A Landau-level droplet of six bosons at L = 15 with Gaussian repulsion: bounds from smaller clusters

Six bosons in the plane are restricted to one Landau level, with orbitals of angular momentum 0, 1, 2, … and total angular momentum L = 15, which leaves 110 states. A pair of relative angular momentum m (even) has the energy V_m = (3/4)^m, as for a Gaussian potential in the lowest level. Bound the least interaction energy E.

Bounds are rounded outwards (lower ones down, upper ones up), the certificate's constant down, and the first term of each S(x) up. Gaps come from the printed numbers.

The energy is Σ V_m n_m, where n_m ≥ 0 is the mean number of pairs with that m, so conditions on the n_m bound it from below. The m of the 15 pairs sum to 6/2 times the part of L that isn't in the centre of mass, so Σ m n_m ≤ 6·15/2 = 45, a mean m ≤ 3. The optimum, on the convex hull of V_m, is n₂ = 7.5 and n₄ = 7.5, with V₂ = 9/16 and V₄ = 81/256, so E ≥ 7.5·(9/16) + 7.5·(81/256) → 6.591.

The guiding-centre structure factor at wave number √x is a mean square. Averaged over directions, that says S(x) = 3 exp(x/2) + Σ n_m L_m(x) ≥ 0, with Laguerre's L_m. With the first term rounded up, that optimum has S(1) ≈ 4.95 + 7.5·(−0.500) + 7.5·(−0.625) ≈ −3.5. Imposing it at 19 points up to x = 5 gives 7.077, at n₀ ≈ 2.54, n₂ ≈ 2.43 and n₄ ≈ 10.04 (rounded afterwards). The rounded certificate is V_m ≥ 0.85928 − 0.114 m + 0.139 L_m(1) for m = 0, 2, …, 14, so E ≥ 15·0.85928 − 0.114·45 − 0.139·4.95 ≥ 7.071. The unrounded certificate, which isn't printed, proves the stronger 7.077.

Clusters give another bound. Let e_k(M) be the least energy of k particles with angular momentum M. Any k of the six have the same energy per pair as the whole, and a mean internal M ≤ 15(k − 1)/5, so the lower convex hull of e_k over all M ≤ 15 bounds that energy. Only M near the mean are listed, but the hull also takes in the others, bounded by diagonalization or by the hull for k − 1.
k = 3, mean M ≤ 6: for M = 1 to 11, e₃ ≥ 3, 2.3437, 2.0156, 1.9028, 1.6823, 1.3439, 1.3439, 1.166, 0.9005, 0.9005, 0.8258. The hull rests on M = 6, so E ≥ (15/3)·1.3439 ≥ 6.719.
k = 4, mean M ≤ 9: for M = 4 to 14, e₄ ≥ 4.2499, 4.1953, 3.6659, 3.4028, 3.0797, 2.9514, 2.7458, 2.5475, 2.2417, 2.2417, 2.0862. The hull rests on M = 8 and 12, so E ≥ (15/6)·[(3/4)·3.0797 + (1/4)·2.2417] ≥ 7.175.
k = 5, mean M ≤ 12: for M = 7 to 15, e₅ ≥ 6.6182, 6.1297, 5.844, 5.4382, 5.2752, 4.9443, 4.6724, 4.4772, 4.1631. The hull rests on M = 10 and 13, so E ≥ (15/10)·[(1/3)·5.4382 + (2/3)·4.6724] ≥ 7.391.

From above, the best single configuration, in the orbitals 0¹ 3⁵ (exponents are occupations), has n₀, n₂, …, n₁₄ ≈ 4.38, 5.63, 1.88, 3.13, 0, 0, 0, 0 and, from all its unrounded n_m, E ≤ 8.689. Diagonalization gives 2.66, 5.42, 4.09, 2.44, 0.38, 0.01, 9×10⁻⁵, 5×10⁻⁸ and E ≤ 7.473.
bound | largest matrix | E ≥ | gap/7.473 | time
pairs | 1 | 6.591 | 12% | –
pairs and S(x) | 1 | 7.077 | 5.3% | 2 ms
k = 3 | 16 | 6.719 | 10% | 10 ms
k = 4 | 54 | 7.175 | 4.0% | 20 ms
k = 5 | 84 | 7.391 | 1.1% | 10 ms

For L = 12 to 17, the best of these methods, rerun at each L, put E in [8.364, 8.423], [8.004, 8.322], [7.697, 7.881], [7.391, 7.473], [7.085, 7.189], [6.779, 6.979]. So it falls strictly on reaching L = 13, 14, 15, 16 and 17, where the lowest state can't be a centre-of-mass excitation.